Combining N-representability conditions on a budget: 5 electrons in 5 orbitals of the radical [CH2]C1=NB1

The radical C₂H₃BN (SMILES [CH2]C1=NB1, with its heavy atoms numbered from the left). It lies in the xy plane. Bond lengths in Å: C2–N 1.34; N–B 1.35; C2–B 1.62; B–H7 1.15. We keep 5 electrons in 5 localized ROHF/6-31G orbitals of the doublet, and freeze the other 22. Filled in the mean field: 1 = σ(B–H7), 2 = πz(N–B). Half filled: 3 = p(C2) − sp(N) + p(B). Empty: 4 = πz*(N–B), 5 = σ*(B–H7).

H = Σ h_pq E_pq + ½ Σ (pq|rs)(E_pq E_rs − δ_qr E_ps), where E_pq = a_p†a_q + b_p†b_q, and a and b annihilate up and down electrons. Our bounds are for this finite model, defined by these rounded integrals, with h_pq = h_qp, (pq|rs) = (qp|rs) = (rs|pq) and all others zero. All energies are in millihartree.
h11 = −2084, h22 = −1939, h33 = −1751, h44 = −1630, h55 = −1196, h13 = 16, h15 = −89, h24 = −7, h35 = 9
(11|11) = 632, (11|22) = 270, (11|33) = 272, (11|44) = 398, (11|55) = 617, (22|22) = 516, (22|33) = 417, (22|44) = 402, (22|55) = 281, (33|33) = 437, (33|44) = 355, (33|55) = 281, (44|44) = 453, (44|55) = 401, (55|55) = 649
(12|12) = 6, (13|13) = 12, (14|14) = 39, (15|15) = 144, (23|23) = 16, (24|24) = 94, (25|25) = 5, (34|34) = 11, (35|35) = 11, (45|45) = 26
(11|13) = 24, (11|15) = −36, (11|24) = −75, (11|35) = −28, (22|13) = −12, (22|15) = 45, (22|24) = 89, (22|35) = 16, (33|13) = −16, (33|15) = 42, (33|24) = 56, (33|35) = 13, (44|13) = −5, (44|15) = 70, (44|24) = −26, (55|13) = 24, (55|15) = −62, (55|24) = −72, (55|35) = −30
(12|14) = −15, (12|23) = −1, (12|25) = 4, (12|45) = −12, (13|15) = −15, (13|24) = −6, (13|35) = 3, (14|23) = 1, (14|25) = −12, (14|34) = −1, (14|45) = 29, (15|24) = −18, (15|35) = 15, (23|34) = 6, (23|45) = 1, (24|35) = 11, (25|45) = −10, (34|45) = −1

What is the best lower bound on the energy E of the lowest doublet that we can find, if the conditions that we add to P, Q and G may cost 500 in all? The variational 2-RDM (two-electron reduced density matrix) lower bound, or bootstrap, is a semidefinite program. Its unknowns are the one- and two-body moments (expectation values), and it minimizes ⟨H⟩ under conditions that the true state meets. The moments that it finds, the minimizer, need not be those of any state. They can be taken real, and averaged over spin rotations and the changes of orbitals' signs that leave H unchanged. For an open shell, averaging over rotations makes the program smaller but the bound weaker. We start with the sum rules ⟨N⟩ = 5, ⟨E_pq N⟩ = 5⟨E_pq⟩ and ⟨S²⟩ = ¾, and with ⟨O†O⟩ ≥ 0 for every O that removes two electrons (the P condition), adds two (Q) or moves one (G).

For orbital 1, say, α1 = a1†a1, β1 = b1†b1, α1′ = 1 − α1, n1 = E11, m1 = 2 − n1, q1 = n1 − 1, S1 is its spin, and z1, s1 and d1 project on zero, single and double occupation. A configuration lists the number of electrons in each orbital. The upper bound comes from a truncated configuration-interaction (CI) trial state, here CI in the configurations 22100, 20120, 02102, 21110, 02120 and 11111, at −6254.518. Its main configurations, with their weights rounded down, are 22100 97.8%, 20120 1.2%, 02102 0.56%, 21110 0.21%, 02120 0.07%, 11111 0.07%. We build several such states with the help of full CI, which is affordable here, and pick one with a small error. Full CI also guides the search, by showing how much is left to gain. Numbers are computed in floating point unless they are called proved. Proved bounds are rounded outwards. Unproved energies and gains can be off by 1 in their last digit, as we round them so that they add up. Working uses the printed numbers, an expectation value given without working uses the unrounded moments, and a 0 may be a small number rounded.

P, Q and G give −6259.684, which leaves a gap of 5.166. We show a few of the moments, rounded, in units of 10⁻⁴. We mostly pick ones that differ a lot from the trial state's, or that a test below depends on.
moment | meaning | trial state | minimizer
z2 | πz(N–B) empty | 121 | 160
m1m2 | holes in σ(B–H7) times holes in πz(N–B) | 7 | 248
m1n4 | holes in σ(B–H7) times electrons in πz*(N–B) | 38 | 263
m1n5 | holes in σ(B–H7) times electrons in σ*(B–H7) | 235 | 302
m2q3 | holes in πz(N–B) times excess electrons in orbital 3 | 0 | 183
E42² | a pair from πz(N–B) to πz*(N–B) | −2172 | −2460
E51² | a pair from σ(B–H7) to σ*(B–H7) | −1492 | −1632
Against the trial state, the minimizer changes the terms of H that move no electrons by +5.85. Among the others, it saves most on moving a pair from πz(N–B) to πz*(N–B) (−2.70), then a pair from σ(B–H7) to σ*(B–H7) (−2.02), then two electrons from πz(N–B) and orbital 3 to πz*(N–B) and σ*(B–H7) (−1.29).

Erdahl's T1 condition is ⟨O†O + OO†⟩ ≥ 0 for any sum O of products of three annihilators. The three-body terms cancel. T2 is like T1, but for products of a creator followed by two annihilators. The negative eigenvalues of the whole T1 matrix, over spin orbitals, add up to −955 in those units, with most weight on products of the orbitals 145 (34%), 233 (12%), 135 (10%) and 234 (9%). Those of T2 add up to −3649, led by 2†15 (12%), 4†24 (7%), 2†14 (7%) and 1†24 (4%).

To find the numbered tests, we scan thousands of simple inequalities at the minimizer, and pick a few that it breaks, favouring short ones with a large estimated gain.

(1) An odd number of electrons in σ(B–H7), πz*(N–B) and σ*(B–H7) leaves a net spin. With Y = m1 − n4 − n5 + 1 and T = S1 − S4 − S5, Y + 2Tz is odd, so its square is at least 1, and averaging over rotations gives 3Y² + 4T² ≥ 3.
⟨Y²⟩ = ⟨1 + 3 m1 − n4 − n5 + 2 z1 + 2 d4 + 2 d5 − 2 m1n4 − 2 m1n5 + 2 n4n5⟩ = 10000 + 3(190) − 380 − 153 + 2(90) + 2(177) + 2(74) − 2(263) − 2(302) + 2(57) = 9703
⟨T²⟩ = ⟨¾ s1 + ¾ s4 + ¾ s5 − 2 S1·S4 − 2 S1·S5 + 2 S4·S5⟩ = ¾(10) + ¾(26) + ¾(4) − 2(5) − 2(−1) + 2(−3) = 16
⟨3Y² + 4T² − 3⟩ = 3(9703) + 4(16) − 30000 = −827, which is impossible. The trial state gives 0.

(2) X = m2 − 2 q3 takes integer values, so X² ≥ X.
⟨X⟩ = ⟨m2 − 2 q3⟩ = 383 − 2(40) = 303
⟨X²⟩ = ⟨4 + m2 + 2 z2 − 4 s3 − 4 m2q3⟩ = 40000 + 383 + 2(160) − 4(9946) − 4(183) = 187
⟨½X(X − 1)⟩ = ½(187) − ½(303) = −58, which is impossible. The trial state gives 121.

(3) This tests the spins and occupations of σ(B–H7), πz(N–B) and σ*(B–H7) with the T2 operators u = a2†a1a5 and v = b2†b1a5, writing (u,v) for ⟨u†v + vu†⟩.
(u,u) = ⟨α1α2′α5 + α1′α2α5′⟩ = ⟨½ m1 − ¼ m1m2 − ¼ m1n5 + ¼ m2n5 − ⅓ S1·S2 + ⅓ S1·S5 − ⅓ S2·S5⟩ = ½(190) − ¼(248) − ¼(302) + ¼(51) − ⅓(−13) + ⅓(−1) − ⅓(3) = −26.75, which is already impossible
(v,v) = ⟨β1β2′α5 + β1′β2α5′⟩ = ⟨½ m1 − ¼ m1m2 − ¼ m1n5 + ¼ m2n5 − ⅓ S1·S2 − ⅓ S1·S5 + ⅓ S2·S5⟩ = ½(190) − ¼(248) − ¼(302) + ¼(51) − ⅓(−13) − ⅓(−1) + ⅓(3) ≈ −24.1, which is already impossible
(u,v) = ⟨a1†b2†b1a2⟩ = ⟨−⅔ S1·S2⟩ = −⅔(−13) ≈ 8.7
For O = u − v, (O,O) = −26.75 + (−24.1) − 2(8.7) ≈ −68, which is impossible. The trial state gives 15.6.

(4) This tests the spins and occupations of σ(B–H7), πz*(N–B) and σ*(B–H7) with the T1 operators u = a1a4b5 and v = b1a4a5.
(u,u) = ⟨α1α4β5 + α1′α4′β5′⟩ = ⟨½ m1 − ¼ m1n4 − ¼ m1n5 + ¼ n4n5 + ⅓ S1·S4 − ⅓ S1·S5 − ⅓ S4·S5⟩ = ½(190) − ¼(263) − ¼(302) + ¼(57) + ⅓(5) − ⅓(−1) − ⅓(−3) = −29, which is already impossible
(v,v) = ⟨β1α4α5 + β1′α4′α5′⟩ = ⟨½ m1 − ¼ m1n4 − ¼ m1n5 + ¼ n4n5 − ⅓ S1·S4 − ⅓ S1·S5 + ⅓ S4·S5⟩ = ½(190) − ¼(263) − ¼(302) + ¼(57) − ⅓(5) − ⅓(−1) + ⅓(−3) ≈ −34, which is already impossible
(u,v) = ⟨−a1†b5†b1a5⟩ = ⟨⅔ S1·S5⟩ = ⅔(−1) ≈ −0.7
For O = u + v, (O,O) = −29 + (−34) + 2(−0.7) ≈ −64, which is impossible. The trial state gives 3.5.

T2′ extends T2 by letting each of its two squares add its own single annihilators, on any of the same orbitals, to O. Braces limit O to some orbitals. Three sets in braces give the orbitals for each of O's three factors. Doublet or quartet limits O to that spin. We can ask that a few orbitals have a positive reduced density matrix, with only the electron numbers and spins that the other orbitals can complete. Its higher moments are new unknowns, shared with any other condition on those orbitals.
A condition's cost is its number of Lagrange multipliers: one for an equation or inequality, and r(r + 1)/2 for each spin block with r rows, which makes 1000 for P, Q and G. Its least eigenvalue is that of its matrix at the current minimizer, in the moments' units, with a row for each distinct product of operators. Its gain is the rise in the bound when we add it and solve again. A density matrix has a row for each allowed state. Higher moments are chosen to make the least eigenvalue as large as possible, even where kept conditions share them.
These are the candidates, each tried on its own. Some come from the tests. The others are of types drawn at random, with any orbitals picked from many choices for a large estimated gain, at this minimizer or at the one with another candidate added.
condition | cost | least eigenvalue | gain
(a) (2) for every choice of orbitals | 20 | – | 0.107
(b) T1 on {1,4,5} | 37 | −37 | 1.109
(c) T2 on {3,4} | 39 | −47 | 0.284
(d) quartet T2 on {1,2,5} | 45 | −51 | 1.193
(e) T2′ on {2,5} | 81 | −1.8 | 0.003
(f) density matrix of {1,2,4} | 103 | −4.4 | 0.930
(g) quartet T2 on {1,4,5}†{1,4,5}{2,4,5} | 171 | −17 | 0.529
(h) T1 on {1,2}{3,4}{1,2,3,5} | 289 | −53 | 2.115

Do the gains add? We try some pairs.
conditions | cost | sum of their gains | gain together
(a) and (c) | 59 | 0.391 | 0.284
(a) and (d) | 65 | 1.300 | 1.193
(a) and (e) | 101 | 0.110 | 0.115
(a) and (f) | 123 | 1.037 | 0.930
(a) and (g) | 191 | 0.636 | 0.616
(b) and (c) | 76 | 1.393 | 1.109
(b) and (f) | 140 | 2.039 | 1.701
(c) and (f) | 142 | 1.214 | 0.982
(d) and (e) | 126 | 1.196 | 1.279
(d) and (f) | 148 | 2.123 | 1.439
(d) and (h) | 334 | 3.308 | 2.134
(e) and (h) | 370 | 2.118 | 2.126
Of these pairs, (d) and (h) overlap most, by 1.174. (d) and (e) help each other most, by 0.083.

These are all the combinations that fit the budget and leave no room for another candidate.
conditions | cost | sum of their gains | gain together
(a), (b), (c), (d), (e), (f) and (g) | 496 | 4.155 | 2.023
(a), (b), (c), (d) and (h) | 430 | 4.808 | 2.234
(a), (b), (c), (e) and (h) | 466 | 3.618 | 2.236
(a), (b), (c), (f) and (h) | 488 | 4.545 | 2.540
(a), (b), (d), (e) and (h) | 472 | 4.527 | 2.240
(a), (b), (d), (f) and (h) | 494 | 5.454 | 2.542
(a), (c), (d), (e) and (h) | 474 | 3.702 | 2.159
(a), (c), (d), (f) and (h) | 496 | 4.629 | 2.422
(a), (e), (f) and (h) | 493 | 3.155 | 2.413
(a), (g) and (h) | 480 | 2.751 | 2.487
(b), (c), (d), (e) and (h) | 491 | 4.704 | 2.240
(b), (g) and (h) | 497 | 3.753 | 2.536
(c), (g) and (h) | 499 | 2.928 | 2.487
We keep (a), (b), (d), (f) and (h). Adding up the separate gains would have made the same choice.

The gap is now 2.624. What is still wrong with the minimizer?
moment | meaning | trial state | minimizer
s3 | orbital 3 singly occupied | 10000 | 9966
m1m2 | holes in σ(B–H7) times holes in πz(N–B) | 7 | 78
m1n4 | holes in σ(B–H7) times electrons in πz*(N–B) | 38 | 117
S2·S5 | spin correlation of πz(N–B) and σ*(B–H7) | 0 | 6
E51² | a pair from σ(B–H7) to σ*(B–H7) | −1492 | −1566
Against the trial state, the minimizer changes the terms of H that move no electrons by +4.25. Among the others, it saves most on moving a pair from σ(B–H7) to σ*(B–H7) (−1.07), then an electron from πz(N–B) to πz*(N–B) (−0.97), then two electrons from πz(N–B) and orbital 3 to πz*(N–B) and σ*(B–H7) (−0.86).

The negative eigenvalues of T1 add up to −191, led by 145 (23%), 125 (18%), 135 (8%) and 234 (8%). Those of T2 add up to −1064, led by 1†14 (8%), 4†15 (7%), 1†12 (6%) and 2†15 (6%).

(5) This tests the amplitude for moving two electrons from σ(B–H7) and πz*(N–B) to πz(N–B) and σ*(B–H7) with the T1 operators u = a1a4b5, v = a1b4a5 and w = a2a5b5.
(u,u) = ⟨α1α4β5 + α1′α4′β5′⟩ = ⟨½ m1 − ¼ m1n4 − ¼ m1n5 + ¼ n4n5 + ⅓ S1·S4 − ⅓ S1·S5 − ⅓ S4·S5⟩ = ½(170) − ¼(117) − ¼(278) + ¼(70) + ⅓(−1) − ⅓(−1) − ⅓(−1) ≈ 4.1
(v,v) = ⟨α1β4α5 + α1′β4′α5′⟩ = ⟨½ m1 − ¼ m1n4 − ¼ m1n5 + ¼ n4n5 − ⅓ S1·S4 + ⅓ S1·S5 − ⅓ S4·S5⟩ = ½(170) − ¼(117) − ¼(278) + ¼(70) − ⅓(−1) + ⅓(−1) − ⅓(−1) ≈ 4.1
(w,w) = ⟨α2α5β5 + α2′α5′β5′⟩ = ⟨½ m2 + d5 − ½ m2n5⟩ = ½(321) + 64 − ½(57) = 196
(u,v) = ⟨−a4†b5†b4a5⟩ = ⟨⅔ S4·S5⟩ = ⅔(−1) ≈ −0.7
(u,w) = ⟨a2†a5†a4a1⟩ = ⟨⅙ E21E54 − ⅙ E51E24⟩ = ⅙(139) − ⅙(−73) ≈ 35
(v,w) = ⟨−a2†b5†b4a1⟩ = ⟨−⅓ E21E54 − ⅙ E51E24⟩ = −⅓(139) − ⅙(−73) ≈ −34
For O = 3u − 3v − w, (O,O) = 9(4.1) + 9(4.1) + 196 − 18(−0.7) − 6(35) + 6(−34) ≈ −132, which is impossible. The trial state gives 20.1.

(6) The spin of πz(N–B) can couple to σ*(B–H7) only while that holds one electron, and S2·S5 is −¾ in a singlet and ¼ in a triplet. So S2·S5 ≤ ¼ s5.
⟨¼ s5 − S2·S5⟩ = ¼(12) − 6 = −3, which is impossible. The trial state gives 1.7.

Leaving out each addition in turn would lose 0.000, 0.120, 0.002, 0.308 and 0.826. So (2) for every choice of orbitals could now be dropped. For comparison, P, Q and G would leave 1.538 with all of T1 at a cost of 875, or 1.031 with all of T2′ at a cost of 10455.

For the member of the multiplet with Sz = S, which S₊ annihilates, instead of the average over rotations, P, Q and G alone would cost 2795 and leave an energy gap of 2.566.

For the conditions that we kept, the Lagrange multipliers write H as a constant plus terms with nonnegative expectation values (a sum-of-squares certificate, too long to print). Rounding them and the trial state, checking in exact arithmetic and rounding the result outwards proves −6257.142 ≤ E ≤ −6254.517.
Evaluating the certificate in the trial state shows where the remaining gap is, rounded so as to add up: 0.290 in P, 0.172 in Q, 1.583 in G, 0.024 in T1 on {1,4,5}, 0.002 in quartet T2 on {1,2,5}, 0.019 in the density matrix of {1,2,4} and 0.534 in T1 on {1,2}{3,4}{1,2,3,5}. The other condition has under 0.001. Full CI gives −6255.509, so 0.991 of the gap is the trial state's own error.